Relaxation of a shock in a biased exclusion process with up to 2 particles a site

A particle hops from a site with a to a neighbour with b at rate u(a)v(b) times 9/10 to the right and 1/10 to the left, where u(1…2) = 1, 3 and v(0…1) = 1, 4. Detailed balance makes minus the generator similar to a symmetric H = Σhᵢ on the infinite chain. Bound Δ, the infimum of its positive spectrum over finite changes to the empty chain, the full chain and the kink that is empty on the left and full on the right.

All bounds are rounded outwards (lower ones down, upper ones up). The percentage width comes from the printed bounds, as does the percentage after “more than”, which is rounded up.

By occupations, minus the generator has these nonzero blocks on one bond:
01 10: [[1,−1], [−9,9]]/10, eigenvalues 0, 1
02 11 20: [[3,−3,0], [−36,40,−4], [0,−27,27]]/10, characteristic polynomial x(20x² − 140x + 213), eigenvalues 0, (35 − 4√10)/10, (35 + 4√10)/10
12 21: [[6,−6], [−54,54]]/5, eigenvalues 0, 12
The largest eigenvalue of any block is at most 12. The slowest blocks on two bonds are
001 010 100: [[1,−1,0], [−9,10,−1], [0,−9,9]]/10, eigenvalues 0, 7/10, 13/10
002 011 020 101 110 200: [[3,−3,0,0,0,0], [−36,41,−4,−1,0,0], [0,−27,30,0,−3,0], [0,−9,0,10,−1,0], [0,0,−36,−9,49,−4], [0,0,0,0,−27,27]]/10, eigenvalues 0, 0.938, 1.97, 2.60, 4.70, …
012 021 102 111 120 201 210: [[13,−12,−1,0,0,0,0], [−108,111,0,−3,0,0,0], [−9,0,12,−3,0,0,0], [0,−36,−36,80,−4,−4,0], [0,0,0,−27,39,0,−12], [0,0,0,−27,0,28,−1], [0,0,0,0,−108,−9,117]]/10, eigenvalues 0, 1.12, 2.20, 2.78, 8.23, …
022 112 121 202 211 220: [[3,−3,0,0,0,0], [−36,52,−12,−4,0,0], [0,−108,120,0,−12,0], [0,−27,0,30,−3,0], [0,0,−108,−36,148,−4], [0,0,0,0,−27,27]]/10, eigenvalues 0, 2.20, 2.65, 4.42, 11.0, …
122 212 221: [[6,−6,0], [−54,60,−6], [0,−54,54]]/5, eigenvalues 0, 42/5, 78/5

Upper bounds. A lone particle or hole has the band w(1 − (3/5)cos k), with w = 1 or 12, so Δ ≤ 2/5. A kink's sector has exactly one zero mode, so by min–max the second level of any truncation is at least Δ. The configurations …00122…, …001022…, …002122…, …0010022…, …0011122…, …0022122… give [[13,−1,−12,0,0,0], [−9,13,0,−1,−3,0], [−108,0,123,0,−3,−12], [0,−9,0,13,0,0], [0,−36,−36,0,93,0], [0,0,−108,0,0,123]]/10, whose lowest level is about 0.0272 and whose second is at most 0.995. A droplet, a few particles in the empty chain or holes in the full one, has no zero mode, so its first level counts. It is taken up to translation, at k = 0. Keeping more and more configurations:
sector of | configurations kept | Δ ≤ | seconds, including any abandoned larger truncations
…0022… | 5, 19, 147 | 2.24, 0.787, 0.477 | 0.8
…00122… | 6, 22, 164 | 0.995, 0.633, 0.460 | 0.8
…00200… | 3, 5, 9, 15, 31 | 1.48, 1.09, 0.884, 0.829, 0.807 | 0.05
…002100… | 8, 19, 53, 134, 526 | 2.06, 1.91, 1.50, 1.31, 1.23 | 1
…22022… | 3, 5, 9, 15, 31 | 2.61, 2.60, 2.60, 2.60, 2.60 | 0.03
…220122… | 8, 19, 53, 134, 526 | 2.69, 2.67, 2.67, 2.67, 2.67 | 0.8

Lower bounds. Let εₘ be the least nonzero level of m consecutive terms with open ends. Terms more than 1 apart commute, so their products are ≥ 0, and ‖h‖ ≤ 12. Squaring the block and adding its translates, as Knabe did, then gives Δ ≥ (mεₘ − 12)/(m − 1), which no length below makes positive. More flexibly, a semidefinite program makes Σᵢⱼhᵢhⱼ/(m − |i − j|) − γΣhᵢ/m + Y⊗1 − 1⊗Y ≥ 0 on the block, where Y acts on the excited states of m − 1 terms, within each class of strings that they connect. Over all translates Y cancels and only distant products are missing, so H² ≥ γH and Δ ≥ γ.
m | largest matrix | εₘ ≥ | particles in it | unknowns in Y | γ | seconds
2 | 7 | 7/10 | 1 | 5 | 0.399999 | 0.03
3 | 19 | 0.5757 | 1 | – | not run | <0.01
4 | 51 | 0.5145 | 1 | – | not run | 0.01
5 | 141 | 0.4803 | 1 | – | not run | 0.04
6 | 393 | 0.4594 | 1 | – | not run | 0.4

At m = 2, setting Y = 0 costs under 0.1% of γ.

So 0.399999 ≤ Δ ≤ 2/5, a width of under 0.001% of the upper bound. No kink or droplet has a positive level more than 0.00025% below the lower of the lone particle's and hole's bands.